Casimir inequalities for a spin-½ Heisenberg strip with three sites, one triangle and two squares per cell

Each cell n ∈ ℤ has spins aₙ, bₙ and cₙ of length ½ (ħ = 1), and

H = Σₙ [aₙ·bₙ + aₙ·cₙ + aₙ·aₙ₊₁ + bₙ·cₙ + bₙ·bₙ₊₁ + cₙ·aₙ₊₂].

Bound the ground-state energy per cell, e, in exact rationals by adding angular momenta.

Bounds and percentage ranges are rounded outwards (lower ends down, upper ends up). The gap and percentages come from the printed bounds.

Averaged over n, let x = ⟨aₙ·bₙ⟩, y = ⟨aₙ·cₙ⟩, z = ⟨aₙ·aₙ₊₁⟩, u = ⟨bₙ·cₙ⟩, v = ⟨bₙ·bₙ₊₁⟩ and w = ⟨cₙ·aₙ₊₂⟩, so that e = x + y + z + u + v + w. A block here is two groups of spins, with one coupling inside each and one between them. The pairs in a group of total length A add up to [A(A + 1) − Σs(s + 1)]/2, and groups of lengths A ≥ B have a scalar product in [−B(A + 1), AB]. A block's lowest level is a linear inequality on the means, and a linear program combines these.

Single bonds give x ≥ −3/4, y ≥ −3/4, z ≥ −3/4, u ≥ −3/4, v ≥ −3/4 and w ≥ −3/4, so e ≥ −3/4 − 3/4 − 3/4 − 3/4 − 3/4 − 3/4 = −9/2 = −4.5.

Blocks of three spins:
- (a₁ + b₁ + c₁)² ≥ 3/4 (spin ½ or more) puts its three pairs' sum at or above (3/4 − 3×3/4)/2, so x + y + u ≥ −3/4 (the last optimum had −9/4).
- a₃·(c₁ + a₂) ≥ −½×(1 + 1), so z + w ≥ −1 (was −3/2).
- b₂·(b₁ + b₃) ≥ −½×(1 + 1), so v ≥ −1/2 (was −3/4).
Then e = (x + y + u) + (z + w) + v ≥ −3/4 − 1 − 1/2 = −9/4 = −2.25. An optimal point is x = 1/4, y = −1/2, z = −1/2, u = −1/2, v = −1/2, w = −1/2. Such blocks of four, five or six gain nothing in x, y, z, u, v and w alone.

Bring in the uncoupled p = ⟨bₙ·aₙ₊₂⟩ and q = ⟨aₙ·aₙ₊₂⟩, which must cancel in the end:
- With a₁ + b₁ + a₃ of length ½ or 3/2, 3 c₁·(a₁ + b₁ + a₃) + a₁·b₁ + a₁·a₃ + b₁·a₃ is at least −9/4 − 3/4 = −3 or −15/4 + 3/4 = −3, so x + 3y + 3u + 3w + p + q ≥ −3.
- b₂·(b₁ + a₂ + b₃) ≥ −½×(3/2 + 1), so x + 2v ≥ −5/4.
- With a₁ + b₁ of length 0 or 1, −2 a₃·(a₁ + b₁) + a₁·b₁ is at least 0 − 3/4 = −3/4 or −1 + 1/4 = −3/4, so x − 2p − 2q ≥ −3/4.
- a₃·(c₁ + a₂ + a₄) ≥ −½×(3/2 + 1), so 2z + w ≥ −5/4 (was −3/2).
Then e = (1/2)(x + y + u) + (1/6)(x + 3y + 3u + 3w + p + q) + (1/4)(x + 2v) + (1/12)(x − 2p − 2q) + (1/2)(2z + w) + (1/2)v ≥ −3/8 − 1/2 − 5/16 − 1/16 − 5/8 − 1/4 = −17/8 = −2.125. An optimal point is x = −1/4, y = −1/4, z = −3/8, u = −1/4, v = −1/2, w = −1/2, p = 0, q = 1/4.

All two-group blocks of up to six among nine consecutive spins (ordered a₁, b₁, c₁, a₂, …), with 24 unknowns, give e ≥ −1.9046 from 21 inequalities, a separate certificate that is not printed. The uncoupled p and q were picked with hindsight, by trying subsets of the means in this program's certificate.

From above, take products of blocks in which two groups at full length are coupled to their least total spin. The projection theorem gives the moments, and a bond between blocks has their product. Periods of 1, 2 and 3 cells were searched.
- Single spins, repeated every two cells: point a₁, b₂, c₂ up and b₁, c₁, a₂ down. Then x = −1/4, y = −1/4, z = −1/4, u = 1/4, v = −1/4 and w = −1/4, so e ≤ −1.
- Pairs, repeated every two cells: couple b₁ with b₂ to a singlet, so that ⟨b₁·b₂⟩ = −3/4; point a₁, c₂ up and c₁, a₂ down. Then x = 0, y = −1/4, z = −1/4, u = 0, v = (−3/4 + 0)/2 = −3/8 and w = −1/4, so e ≤ −9/8 = −1.125.
- Up to four spins, repeated every three cells: couple c₁ + b₂ (spin 1) with b₁ to total spin ½, pointing up, so that, for example, ⟨b₁·c₁⟩ = −1/2, ⟨cᶻ₁⟩ = 1/3 and ⟨bᶻ₁⟩ = −1/6; couple a₂ + a₄ (spin 1) with c₂ + a₃ (spin 1) to a singlet, so that, for example, ⟨a₂·c₂⟩ = −1/2; couple b₃ with c₃ to a singlet, so that ⟨b₃·c₃⟩ = −3/4. Then x = 0, y = (2×0 − 1/2)/3 = −1/6, z = (0 − 2×1/2)/3 = −1/3, u = (−1/2 + 0 − 3/4)/3 = −5/12, v = (−1/2 + 2×0)/3 = −1/6 and w = (2×0 − 1/2)/3 = −1/6, so e ≤ −5/4 = −1.25.

Numerically, weighted clusters of 13 spins certify e ≥ −1.724 (0.6 s for the best cluster tried), and a matrix-product state of bond dimension 32 certifies e ≤ −1.642 (2 s). The gap between the rational bounds −1.9046 (from all two-group blocks) and −5/4 is 0.655, about 40% of |e| ≈ 1.642. By the numerical bounds, the rational lower bound's own error is 27 to 41% of that gap.

The matrix-product state has x = 0.023, y = −0.284, z = −0.321, u = −0.290, v = −0.380, w = −0.391, p = 0.115 and q = 0.165 (uncertified). Its excess over −17/8 is the sum of each inequality's slack times its multiplier:

inequality | slack | multiplier | product
x + y + u ≥ −3/4 | 0.199 | 1/2 | 0.100
x + 3y + 3u + 3w + p + q ≥ −3 | 0.408 | 1/6 | 0.068
x + 2v ≥ −5/4 | 0.513 | 1/4 | 0.128
x − 2p − 2q ≥ −3/4 | 0.213 | 1/12 | 0.018
2z + w ≥ −5/4 | 0.217 | 1/2 | 0.109
v ≥ −1/2 | 0.120 | 1/2 | 0.060

These products, from the rounded means, add up to 0.483.

With coupling J on the w bonds, e = x + y + z + u + v + Jw. Keep to coupled pairs. Other blocks then matter too:
- a₂·(a₁ + a₃) ≥ −½×(1 + 1), so z ≥ −1/2.

J | optimal x, y, z, u, v, w | e ≥
0 to 1/2 | −1/4, −1/4, −1/2, −1/4, −1/2, −1/4 | −7/4 − (1/4)J
1/2 to 4 | −1/4, −1/4, −1/4, −1/4, −1/2, −3/4 | −3/2 − (3/4)J